# A lower bound from local energies: one C–O σ bond and one O–H σ bond of hydroxyacetone with its C4–O5 bond stretched to 1.65 Å

Hydroxyacetone (C₃H₆O₂, SMILES CC(=O)CO, with its heavy atoms numbered from the left), with its C4–O5 bond stretched from 1.40 to 1.65 Å. Bond lengths in Å: O5–H11 0.97. We keep 4 electrons in 4 atom-centred combinations of RHF/6-31G orbitals, and freeze the other 36. They are 1 = sp(O5→H11), 2 = s(H11), 3 = sp(C4→O5), 4 = sp(O5→C4). Only the Coulomb integrals (pp|qq) and the larger exchange integrals (pq|pq) are kept, and the mean field of the others is included in h. Off-diagonal elements of h that are smaller than 30 millihartree are dropped.

H = Σ h_pq E_pq + ½ Σ (pq|rs) (E_pq E_rs − δ_qr E_ps), where E_pq = a†_p↑ a_q↑ + a†_p↓ a_q↓. It is defined by these rounded integrals, in units of 10 millihartree, with h_pq = h_qp and (pq|rs) = (qp|rs) = (rs|pq). Any others are zero.
h11 = −277, h22 = −162, h33 = −154, h44 = −251, h12 = −46, h13 = −8, h14 = −15, h23 = −8, h34 = −29
(11|11) = 105, (11|22) = 54, (11|33) = 36, (11|44) = 81, (22|22) = 79, (22|33) = 26, (22|44) = 42, (33|33) = 72, (33|44) = 44, (44|44) = 91
(14|14) = 8

Proved bounds are rounded outwards, and the gaps between them come from the printed numbers. Means, estimates and other approximate numbers below are rounded one at a time, so a list of them can miss its exact total in the last digit, and one that shows as zero may just be small. The bounds and gains that are used to compare choices come from unrounded coefficients, so a proof with rounded ones can differ from them. Choices that are combined are tuned again together, so their gains do not simply add.

The aim is to bound the lowest energy E with two up and two down electrons from below, using only a guess at the sizes of the ground state's amplitudes.

## A trial state

For an upper bound use a Gutzwiller state ψ. Start from the determinant with these molecular orbitals, given as unnormalized combinations of orbitals 1 to 4:
two electrons in each of (50, 39, 1, 1) and (1, −4, 50, 50)
Expand it in occupations of the original orbitals, and multiply each term by g_p for every doubly occupied p, with g = (1, 0.7, 0.55, 1).
Let z1 be the number of electrons in orbital 1 minus one, m1 its up electrons minus its down electrons, and so on. Summing exactly over the determinants of ψ gives, after rounding,
⟨z⟩ ≈ (0.34, −0.34, −0.21, 0.21)
⟨z²⟩ ≈ (0.49, 0.49, 0.40, 0.40)
The off-diagonal elements of h contribute −140.62 to its energy and the rest of H −555.43, both rounded up, so E ≤ −696.05.

## One square for each pair of determinants

Choose any positive number u_I for each determinant I. If H connects I and J by the element t, take the vector v = u_J |I⟩ ± u_I |J⟩, with the sign of t. The nonnegative operator |t| v v†/(u_I u_J) has that same element, and has |t| u_J/u_I and |t| u_I/u_J on its diagonal. Subtracting one of these for every such pair leaves a diagonal operator, with the values
e_I = H_II − Σ_J |H_IJ| u_J/u_I, summed over J ≠ I.
So E is at least the lowest of these local energies, which is Barta's inequality. The off-diagonal elements of H are the h_pq, for an electron that moves between p and q, and the exchange integrals (pq|pq), for two opposite spins that change places or a pair that moves. Measure the local energies from −584, the lowest H_II, and write a determinant by what each orbital holds.

Taking every u = 1 gives Gershgorin's bound.

The lowest local energies are those of these determinants, and of any with the same sum:
|20↑↓⟩: 0 − 2·46 − 2·29 − 2·8 − 15 = −181
|↑↓↑↓⟩: 23 − 2·46 − 2·29 − 2·15 − 3·8 = −181
|2020⟩: 43 − 2·46 − 2·29 − 2·15 − 3·8 = −161
So E ≥ −584 − 181 = −765. The mean local energy, weighted by u², is about −84.97.
That mean is the energy of u itself when the signs are ignored, so no choice of u can give a bound above it.

## Improving the guess

Raising u for a determinant raises its own local energy and lowers its neighbours'. So u should grow where the local energy is lowest. Take u to be a product of factors g^f, like a Jastrow factor, where each f is a simple function of the occupations. These are the families to try:
- each orbital's charge: z1, z2, z3, z4
- Gutzwiller factors: z1², z2², z3², z4²
- spins across the strong hops: m1 m2, m1 m4, m3 m4
- charges across the strong hops: z1 z2, z1 z4, z3 z4
- both ends of a strong hop charged: z1² z2², z1² z4², z3² z4²
- other pairs of charges: z1 z3, z2 z3, z2 z4
- other coupled spins: m1 m3, m2 m3
A family is promising if it accounts for much of the variation in the local energy. So each round shows the share of its variance, weighted by u², that a least-squares fit gains from the family. But the bound depends only on the lowest local energies, so a family helps only if it tells those determinants from their neighbours. The last column is the lowest local energy with that family added, when all the g are tuned to make it highest (computed, not proved). We take the best by that column, for up to four rounds. After each choice we tune the g with a preference for values near 1, round them, and then adjust them in steps of 0.01 to raise the bound. That preference, as well as the rounding, can leave the bound below the value in the table.

## Round 1

| family | share of the variance | lowest local energy |
| --- | --- | --- |
| each orbital's charge | 35% | −181.0 |
| Gutzwiller factors | 15% | −171.5 |
| spins across the strong hops | 32% | −167.2 |
| charges across the strong hops | 20% | −172.8 |
| both ends of a strong hop charged | 3% | −173.5 |
| other pairs of charges | 47% | −171.3 |
| other coupled spins | 6% | −174.0 |

Take spins across the strong hops. Tuning, rounding and adjusting the g gives
u = 1.03^(m1 m2) · 0.98^(m1 m4) · 0.87^(m3 m4)

The lowest local energies are those of these determinants, and of any with the same sum, where the ratios are shown rounded:
|20↑↓⟩: 0 − 81·0.870 − 46·0.991 − 46·0.951 − 8·0.888 ≈ −166.91
|↑↓02⟩: 26 − 123·1.0300 − 29·1.1729 − 29·1.1264 ≈ −167.37
|2020⟩: 43 − 92·0.9709 − 58·1.1494 − 30·1.0204 − 24·1.0000 ≈ −167.60
So E ≥ −584 − 167.6 = −751.6. The mean local energy, weighted by u², is about −88.02.

## Round 2

| family | share of the variance | lowest local energy |
| --- | --- | --- |
| each orbital's charge | 37% | −152.7 |
| Gutzwiller factors | 6% | −160.0 |
| charges across the strong hops | 19% | −151.1 |
| both ends of a strong hop charged | 0% | −149.1 |
| other pairs of charges | 33% | −157.0 |
| other coupled spins | 6% | −161.0 |

Take both ends of a strong hop charged. Tuning, rounding and adjusting the g gives
u = 0.74^(m1 m2) · 0.98^(m1 m4) · 0.68^(m3 m4) · 1.45^(z1² z2²) · 0.94^(z1² z4²) · 1.33^(z3² z4²)

The lowest local energies are those of these determinants, and of any with the same sum, where the ratios are shown rounded:
|20↑↓⟩: 0 − 58·0.85014 − 46·0.95099 − 46·0.91333 − 23·0.46897 − 8·0.47854 ≈ −149.68
|2↑↓0⟩: 25 − 75·1.0638 − 15·2.1573 − 16·1.9285 − 8·1.9120 − 15·0.5462 − 8·1.0000 ≈ −149.49
|2020⟩: 43 − 92·0.99145 − 58·1.17628 − 30·0.56289 − 16·0.51854 − 8·1.00000 ≈ −149.62
So E ≥ −584 − 149.69 = −733.69. The mean local energy, weighted by u², is about −94.12.

## Round 3

| family | share of the variance | lowest local energy |
| --- | --- | --- |
| each orbital's charge | 36% | −138.0 |
| Gutzwiller factors | 2% | −146.0 |
| charges across the strong hops | 33% | −145.4 |
| other pairs of charges | 34% | −143.6 |
| other coupled spins | 1% | −146.0 |

Take each orbital's charge. Tuning, rounding and adjusting the g gives
u = 0.71^(m1 m2) · 0.97^(m1 m4) · 0.69^(m3 m4) · 1.3^(z1² z2²) · 1.01^(z1² z4²) · 1.27^(z3² z4²) · 1.19^(z1) · 0.86^(z2) · 0.92^(z3) · 1.08^(z4)

The lowest local energies are those of these determinants, and of any with the same sum, where the ratios are shown rounded:
|20↑↓⟩: 0 − 46·0.8072 − 46·0.7595 − 29·1.0390 − 29·0.7539 − 15·0.4817 − 8·0.4962 − 8·0.4230 ≈ −138.64
|↑↓↓↑⟩: 15 − 46·1.31667 − 46·0.68767 − 29·1.06052 − 29·0.76956 − 8·0.65327 − 8·0.39046 ≈ −138.62
|↑↓02⟩: 26 − 46·1.2899 − 46·0.6737 − 29·1.0022 − 29·0.9429 − 15·0.6160 − 8·0.5981 − 8·0.4365 ≈ −138.25
So E ≥ −584 − 138.65 = −722.65. The mean local energy, weighted by u², is about −108.42.

## Round 4

| family | share of the variance | lowest local energy |
| --- | --- | --- |
| Gutzwiller factors | 4% | −133.8 |
| charges across the strong hops | 57% | −132.2 |
| other pairs of charges | 58% | −125.8 |
| other coupled spins | 3% | −134.2 |

Take other pairs of charges. Tuning, rounding and adjusting the g gives
u = 0.7^(m1 m2) · 0.98^(m1 m4) · 0.66^(m3 m4) · 1.22^(z1² z2²) · 0.99^(z1² z4²) · 1.16^(z3² z4²) · 1.2^(z1) · 0.77^(z2) · 0.91^(z3) · 1.2^(z4) · 1.43^(z1 z3) · 1.51^(z2 z3) · 1.24^(z2 z4)

The lowest local energies are those of these determinants, and of any with the same sum, where the ratios are shown rounded:
|↑↓↑↓⟩: 23 − 46·1.3043 − 29·0.9894 − 46·0.5370 − 29·0.5690 − 30·0.4482 − 8·0.3616 − 8·0.2589 − 8·0.2134 ≈ −127.01
|↑↓02⟩: 26 − 46·1.1220 − 29·1.0107 − 46·0.6371 − 29·0.9707 − 15·0.4220 − 8·0.5751 − 8·0.4530 ≈ −126.93
|↑02↓⟩: 61 − 29·1.5737 − 15·2.4347 − 46·0.6640 − 8·3.6071 − 8·2.7656 − 15·0.7743 − 8·1.0000 − 8·0.5903 ≈ −127.02
So E ≥ −584 − 127.03 = −711.03. The mean local energy, weighted by u², is about −121.57.

## Where the slack is

The bound is about 14.98 below the upper bound. In ψ the squares account for 13.08 of that, and local energies above the lowest for 1.90. A perfect u would make all the local energies equal, and give about −706.63 (computed, not proved), which is the lowest energy if every off-diagonal element of H is made negative. The rest of the way to E is the price of ignoring the signs, which can't all be favourable around every loop of moves.

## Result

So −711.03 ≤ E ≤ −696.05 is proved for this Hamiltonian. The window is 14.98 wide (about 150 millihartree). Diagonalizing in floating point gives E ≈ −696.68, which isn't part of the proof.

# The same method for one C–O σ bond and one O–H σ bond of hydroxyacetone with its C4–O5 bond stretched to 1.95 Å

Hydroxyacetone (C₃H₆O₂, SMILES CC(=O)CO, with its heavy atoms numbered from the left), with its C4–O5 bond stretched from 1.40 to 1.95 Å. Bond lengths in Å: O5–H11 0.97. We keep 4 electrons in 4 atom-centred combinations of RHF/6-31G orbitals, and freeze the other 36. They are 1 = sp(O5→H11), 2 = s(H11), 3 = sp(C4→O5), 4 = p(O5→C4). Only the Coulomb integrals (pp|qq) and the larger exchange integrals (pq|pq) are kept, and the mean field of the others is included in h.

H = Σ h_pq E_pq + ½ Σ (pq|rs) (E_pq E_rs − δ_qr E_ps), where E_pq = a†_p↑ a_q↑ + a†_p↓ a_q↓. It is defined by these rounded integrals, in units of 10 millihartree, with h_pq = h_qp and (pq|rs) = (qp|rs) = (rs|pq). Any others are zero.
h11 = −268, h22 = −160, h33 = −135, h44 = −232, h12 = −45, h13 = −4, h14 = −10, h23 = −6, h34 = −17
(11|11) = 105, (11|22) = 54, (11|33) = 31, (11|44) = 78, (22|22) = 79, (22|33) = 24, (22|44) = 42, (33|33) = 67, (33|44) = 36, (44|44) = 82
(14|14) = 8

The aim is to bound the lowest energy E with two up and two down electrons from below, using only a guess at the sizes of the ground state's amplitudes.

## A trial state

For an upper bound use a Gutzwiller state ψ. Start from the determinant with these molecular orbitals, given as unnormalized combinations of orbitals 1 to 4:
two electrons in each of (4, 3, 0, 0) and (0, −1, 20, 17)
Expand it in occupations of the original orbitals, and multiply each term by g_p for every doubly occupied p, with g = (1, 0.7, 0.35, 1).
Summing exactly over the determinants of ψ gives, after rounding,
⟨z⟩ ≈ (0.37, −0.37, −0.19, 0.19)
⟨z²⟩ ≈ (0.51, 0.51, 0.31, 0.31)
The off-diagonal elements of h contribute −112.439 to its energy and the rest of H −527.272, both rounded up, so E ≤ −639.71.

## One square for each pair of determinants

The off-diagonal elements of H are the h_pq, for an electron that moves between p and q, and the exchange integrals (pq|pq), for two opposite spins that change places or a pair that moves. Measure the local energies from −552, the lowest H_II, and write a determinant by what each orbital holds.

Taking every u = 1 gives Gershgorin's bound.

The lowest local energies are those of these determinants, and of any with the same sum:
|20↑↓⟩: 0 − 2·45 − 2·17 − 10 − 6 − 4 = −144
|↑↓↑↓⟩: 22 − 2·45 − 2·17 − 2·10 − 2·6 − 8 = −142
|2020⟩: 42 − 2·45 − 2·17 − 2·10 − 2·6 − 8 = −122
So E ≥ −552 − 144 = −696. The mean local energy, weighted by u², is about −54.47.

## Improving the guess

Take u to be a product of factors g^f, like a Jastrow factor, where each f is a simple function of the occupations. These are the families to try:
- each orbital's charge: z1, z2, z3, z4
- Gutzwiller factors: z1², z2², z3², z4²
- spins across the strong hops: m1 m2, m3 m4
- charges across the strong hops: z1 z2, z3 z4
- both ends of a strong hop charged: z1² z2², z3² z4²
- other pairs of charges: z1 z3, z1 z4, z2 z3, z2 z4
- other coupled spins: m1 m3, m1 m4, m2 m3
The last column is the lowest local energy with that family added, when all the g are tuned to make it highest (computed, not proved).

## Round 1

| family | share of the variance | lowest local energy |
| --- | --- | --- |
| each orbital's charge | 38% | −142.0 |
| Gutzwiller factors | 17% | −133.1 |
| spins across the strong hops | 28% | −129.2 |
| charges across the strong hops | 14% | −137.2 |
| both ends of a strong hop charged | 1% | −136.4 |
| other pairs of charges | 45% | −134.9 |
| other coupled spins | 7% | −137.2 |

Take spins across the strong hops. Tuning, rounding and adjusting the g gives
u = 1.03^(m1 m2) · 0.78^(m3 m4)

The lowest local energies are those of these determinants, and of any with the same sum, where the ratios are shown rounded:
|20↑↓⟩: 0 − 90·0.97087 − 54·0.78000 ≈ −129.50
|↑↓02⟩: 28 − 110·1.030 − 34·1.282 ≈ −128.89
|2020⟩: 42 − 90·0.9709 − 34·1.2821 − 40·1.0000 ≈ −128.97
So E ≥ −552 − 129.5 = −681.5. The mean local energy, weighted by u², is about −60.14.

## Round 2

| family | share of the variance | lowest local energy |
| --- | --- | --- |
| each orbital's charge | 42% | −116.5 |
| Gutzwiller factors | 7% | −124.7 |
| charges across the strong hops | 10% | −119.5 |
| both ends of a strong hop charged | 1% | −119.5 |
| other pairs of charges | 30% | −122.5 |
| other coupled spins | 8% | −125.4 |

Take each orbital's charge. Tuning, rounding and adjusting the g gives
u = 0.91^(m1 m2) · 0.78^(m3 m4) · 1.15^(z1) · 0.89^(z2) · 0.95^(z3) · 1.02^(z4)

The lowest local energies are those of these determinants, and of any with the same sum, where the ratios are shown rounded:
|20↑↓⟩: 0 − 90·0.85045 − 17·0.83747 − 17·0.72647 − 10·0.69183 − 6·0.73074 − 4·0.64435 ≈ −117.01
|2020⟩: 42 − 90·0.8505 − 34·1.3765 − 20·0.8870 − 12·0.9368 − 8·0.7867 ≈ −116.62
|0202⟩: 97 − 90·1.4199 − 34·1.1941 − 20·1.1275 − 12·1.0674 − 8·1.2711 ≈ −116.92
So E ≥ −552 − 117.01 = −669.01. The mean local energy, weighted by u², is about −71.76.

## Round 3

| family | share of the variance | lowest local energy |
| --- | --- | --- |
| Gutzwiller factors | 6% | −111.5 |
| charges across the strong hops | 21% | −106.4 |
| both ends of a strong hop charged | 0% | −107.2 |
| other pairs of charges | 46% | −97.7 |
| other coupled spins | 7% | −110.8 |

Take other pairs of charges. Tuning, rounding and adjusting the g gives
u = 0.83^(m1 m2) · 0.64^(m3 m4) · 1.23^(z1) · 0.78^(z2) · 0.85^(z3) · 1.21^(z4) · 1.36^(z1 z3) · 1.43^(z1 z4) · 1.52^(z2 z3) · 1.91^(z2 z4)

The lowest local energies are those of these determinants, and of any with the same sum, where the ratios are shown rounded:
|20↑↓⟩: 0 − 90·0.76403 − 17·0.76235 − 17·0.53729 − 10·0.32963 − 6·0.43183 − 4·0.29097 ≈ −97.91
|0022⟩: 111 − 20·3.776 − 8·6.972 − 12·3.623 − 8·4.278 ≈ −98.00
|0220⟩: 204 − 90·2.27052 − 34·2.65815 − 8·0.90541 ≈ −97.97
So E ≥ −552 − 98 = −650. The mean local energy, weighted by u², is about −91.08.

## Round 4

| family | share of the variance | lowest local energy |
| --- | --- | --- |
| Gutzwiller factors | 5% | −96.2 |
| charges across the strong hops | 5% | −96.2 |
| both ends of a strong hop charged | 7% | −94.8 |
| other coupled spins | 6% | −96.1 |

Take both ends of a strong hop charged. Tuning, rounding and adjusting the g gives
u = 0.67^(m1 m2) · 0.59^(m3 m4) · 1.24^(z1) · 0.78^(z2) · 0.86^(z3) · 1.23^(z4) · 1.79^(z1 z3) · 1.4^(z1 z4) · 1.74^(z2 z3) · 1.61^(z2 z4) · 1.25^(z1² z2²) · 1.09^(z3² z4²)

The lowest local energies are those of these determinants, and of any with the same sum, where the ratios are shown rounded:
|20↑↓⟩: 0 − 90·0.75108 − 17·0.77747 − 17·0.53195 − 10·0.29080 − 6·0.23916 − 4·0.18813 ≈ −94.95
|↑↑↓↓⟩: 22 − 8·6.400 − 10·1.822 − 10·1.792 − 6·1.603 − 4·2.038 − 6·1.319 − 4·0.980 ≈ −94.94
|↑↓02⟩: 28 − 45·1.1254 − 34·1.0872 − 45·0.6232 − 10·0.3462 − 6·0.4209 − 4·0.3045 ≈ −94.86
So E ≥ −552 − 94.96 = −646.96. The mean local energy, weighted by u², is about −93.28.

## Where the slack is

The bound is about 7.25 below the upper bound. In ψ the squares account for 6.25 of that, and local energies above the lowest for 1.00. A perfect u would make all the local energies equal, and give about −645.39 (computed, not proved), which is the lowest energy if every off-diagonal element of H is made negative. The rest of the way to E is the price of ignoring the signs, which can't all be favourable around every loop of moves.

## Result

So −646.96 ≤ E ≤ −639.71 is proved for this Hamiltonian. The window is 7.25 wide (about 73 millihartree). Diagonalizing in floating point gives E ≈ −640.35, which isn't part of the proof.

# The same method for one C–O σ bond and one O–H σ bond of hydroxyacetone with its C4–O5 bond stretched to 2.80 Å

Hydroxyacetone (C₃H₆O₂, SMILES CC(=O)CO, with its heavy atoms numbered from the left), with its C4–O5 bond stretched from 1.40 to 2.80 Å. Bond lengths in Å: O5–H11 0.97. We keep 4 electrons in 4 atom-centred combinations of RHF/6-31G orbitals, and freeze the other 36. They are 1 = sp(O5→H11), 2 = s(H11), 3 = p(C4→O5), 4 = p(O5→C4). Only the Coulomb integrals (pp|qq) and the larger exchange integrals (pq|pq) are kept, and the mean field of the others is included in h. Off-diagonal elements of h that are smaller than 30 millihartree are dropped.

H = Σ h_pq E_pq + ½ Σ (pq|rs) (E_pq E_rs − δ_qr E_ps), where E_pq = a†_p↑ a_q↑ + a†_p↓ a_q↓. It is defined by these rounded integrals, in units of 10 millihartree, with h_pq = h_qp and (pq|rs) = (qp|rs) = (rs|pq). Any others are zero.
h11 = −254, h22 = −155, h33 = −101, h44 = −207, h12 = −45, h14 = −3, h23 = −3, h34 = −6
(11|11) = 104, (11|22) = 54, (11|33) = 21, (11|44) = 74, (22|22) = 78, (22|33) = 18, (22|44) = 41, (33|33) = 61, (33|44) = 24, (44|44) = 72
(14|14) = 7

The aim is to bound the lowest energy E with two up and two down electrons from below, using only a guess at the sizes of the ground state's amplitudes.

## A trial state

For an upper bound use a Gutzwiller state ψ. Start from the determinant with these molecular orbitals, given as unnormalized combinations of orbitals 1 to 4:
two electrons in each of (20, 14, 0, 1) and (0, 0, 5, 3)
Expand it in occupations of the original orbitals, and multiply each term by g_p for every doubly occupied p, with g = (0.95, 0.75, 0.1, 0.7).
Summing exactly over the determinants of ψ gives, after rounding,
⟨z⟩ ≈ (0.38, −0.38, −0.07, 0.07)
⟨z²⟩ ≈ (0.51, 0.51, 0.09, 0.09)
The off-diagonal elements of h contribute −88.71 to its energy and the rest of H −487.08, both rounded up, so E ≤ −575.79.

## One square for each pair of determinants

The off-diagonal elements of H are the h_pq, for an electron that moves between p and q, and the exchange integrals (pq|pq), for two opposite spins that change places or a pair that moves. Measure the local energies from −505, the lowest H_II, and write a determinant by what each orbital holds.

Taking every u = 1 gives Gershgorin's bound.

The lowest local energies are those of these determinants, and of any with the same sum:
|20↑↓⟩: 0 − 2·45 − 2·6 − 2·3 = −108
|↑↓↓↑⟩: 13 − 2·45 − 2·6 = −89
|↑↓↑↓⟩: 20 − 2·45 − 4·3 − 2·6 − 7 = −101
So E ≥ −505 − 108 = −613. The mean local energy, weighted by u², is about −21.36.

## Improving the guess

Take u to be a product of factors g^f, like a Jastrow factor, where each f is a simple function of the occupations. These are the families to try:
- each orbital's charge: z1, z2, z3, z4
- Gutzwiller factors: z1², z2², z3², z4²
- spins across the strong hops: m1 m2
- charges across the strong hops: z1 z2
- both ends of a strong hop charged: z1² z2²
- other pairs of charges: z1 z3, z1 z4, z2 z4, z3 z4
- other coupled spins: m1 m4, m2 m3, m3 m4
The last column is the lowest local energy with that family added, when all the g are tuned to make it highest (computed, not proved).

## Round 1

| family | share of the variance | lowest local energy |
| --- | --- | --- |
| each orbital's charge | 40% | −101.3 |
| Gutzwiller factors | 21% | −96.0 |
| spins across the strong hops | 20% | −105.0 |
| charges across the strong hops | 10% | −104.5 |
| both ends of a strong hop charged | 1% | −104.5 |
| other pairs of charges | 34% | −97.8 |
| other coupled spins | 26% | −96.8 |

Take Gutzwiller factors. Tuning, rounding and adjusting the g gives
u = 1.03^(z1²) · 1.02^(z2²) · 0.71^(z3²) · 0.71^(z4²)

The lowest local energies are those of these determinants, and of any with the same sum, where the ratios are shown rounded:
|20↑↓⟩: 0 − 90·0.9518 − 12·0.5041 − 3·0.6961 − 3·0.6893 ≈ −95.87
|↑↓↑↓⟩: 20 − 90·1.0506 − 7·1.0000 − 12·0.5041 − 6·0.7313 − 6·0.7242 ≈ −96.34
|↑↓02⟩: 31 − 90·1.0506 − 12·1.9837 − 3·1.4507 − 3·1.4366 ≈ −96.02
So E ≥ −505 − 96.34 = −601.34. The mean local energy, weighted by u², is about −29.97.

## Round 2

| family | share of the variance | lowest local energy |
| --- | --- | --- |
| each orbital's charge | 41% | −85.1 |
| spins across the strong hops | 27% | −92.2 |
| charges across the strong hops | 14% | −93.2 |
| both ends of a strong hop charged | 7% | −90.9 |
| other pairs of charges | 19% | −93.2 |
| other coupled spins | 28% | −92.1 |

Take each orbital's charge. Tuning, rounding and adjusting the g gives
u = 0.98^(z1²) · 0.93^(z2²) · 0.71^(z3²) · 0.66^(z4²) · 1.11^(z1) · 0.85^(z2) · 0.97^(z3) · 1.11^(z4)

The lowest local energies are those of these determinants, and of any with the same sum, where the ratios are shown rounded:
|20↑↓⟩: 0 − 90·0.84 − 6·0.54 − 6·0.41 − 3·0.67 − 3·0.67 ≈ −85.32
|↑↓↑↓⟩: 20 − 45·1.1902 − 45·0.6979 − 7·1.0000 − 6·0.6468 − 6·0.5362 − 6·0.4095 − 3·0.7535 − 3·0.5786 ≈ −85.52
|↑↓02⟩: 31 − 45·1.19 − 45·0.70 − 12·1.86 − 3·1.49 − 3·1.48 ≈ −85.28
So E ≥ −505 − 85.52 = −590.52. The mean local energy, weighted by u², is about −38.91.

## Round 3

| family | share of the variance | lowest local energy |
| --- | --- | --- |
| spins across the strong hops | 37% | −79.3 |
| charges across the strong hops | 23% | −80.3 |
| both ends of a strong hop charged | 11% | −78.6 |
| other pairs of charges | 29% | −76.4 |
| other coupled spins | 38% | −79.0 |

Take other pairs of charges. Tuning, rounding and adjusting the g gives
u = 1.02^(z1²) · 0.81^(z2²) · 0.41^(z3²) · 0.55^(z4²) · 1.28^(z1) · 0.83^(z2) · 0.78^(z3) · 1.2^(z4) · 1.5^(z1 z3) · 1.77^(z1 z4) · 1.45^(z2 z4) · 0.72^(z3 z4)

The lowest local energies are those of these determinants, and of any with the same sum, where the ratios are shown rounded:
|20↑↓⟩: 0 − 90·0.78484 − 6·0.39212 − 6·0.25016 − 3·0.35908 − 3·0.34863 ≈ −76.61
|↑↓↑↓⟩: 20 − 45·1.2741 − 45·0.5357 − 7·1.0000 − 6·0.4818 − 6·0.2036 − 3·0.3534 − 3·0.3381 − 3·0.3121 − 3·0.2971 ≈ −76.46
|2002⟩: 41 − 90·0.9644 − 12·2.5503 ≈ −76.40
So E ≥ −505 − 76.62 = −581.62. The mean local energy, weighted by u², is about −54.21.

## Round 4

| family | share of the variance | lowest local energy |
| --- | --- | --- |
| spins across the strong hops | 67% | −73.7 |
| charges across the strong hops | 0% | −76.4 |
| both ends of a strong hop charged | 0% | −74.1 |
| other coupled spins | 67% | −72.7 |

Take other coupled spins. Tuning, rounding and adjusting the g gives
u = 0.96^(z1²) · 0.87^(z2²) · 0.72^(z3²) · 0.82^(z4²) · 1.29^(z1) · 0.81^(z2) · 0.8^(z3) · 1.2^(z4) · 1.42^(z1 z3) · 1.62^(z1 z4) · 1.39^(z2 z4) · 0.55^(z3 z4) · 1.08^(m1 m4) · 0.95^(m2 m3) · 0.32^(m3 m4)

The lowest local energies are those of these determinants, and of any with the same sum, where the ratios are shown rounded:
|20↑↓⟩: 0 − 45·0.771 − 45·0.733 − 6·0.423 − 6·0.279 − 3·0.189 − 3·0.183 ≈ −73.01
|↑↓↑↓⟩: 20 − 45·1.3647 − 45·0.5381 − 6·0.5287 − 6·0.2350 − 7·0.1024 − 3·0.1928 − 3·0.1881 − 3·0.1805 − 3·0.1562 ≈ −73.08
|↑↓02⟩: 31 − 45·1.0917 − 45·0.6390 − 6·1.9912 − 6·1.8916 − 3·0.4875 − 3·0.4722 ≈ −73.06
So E ≥ −505 − 73.08 = −578.08. The mean local energy, weighted by u², is about −70.03.

## Where the slack is

The bound is about 2.29 below the upper bound. In ψ the squares account for 1.73 of that, and local energies above the lowest for 0.56. A perfect u would make all the local energies equal, and give about −576.63 (computed, not proved), which is the lowest energy if every off-diagonal element of H is made negative. The rest of the way to E is the price of ignoring the signs, which can't all be favourable around every loop of moves.

## Result

So −578.08 ≤ E ≤ −575.79 is proved for this Hamiltonian. The window is 2.29 wide (about 23 millihartree). Diagonalizing in floating point gives E ≈ −576.24, which isn't part of the proof.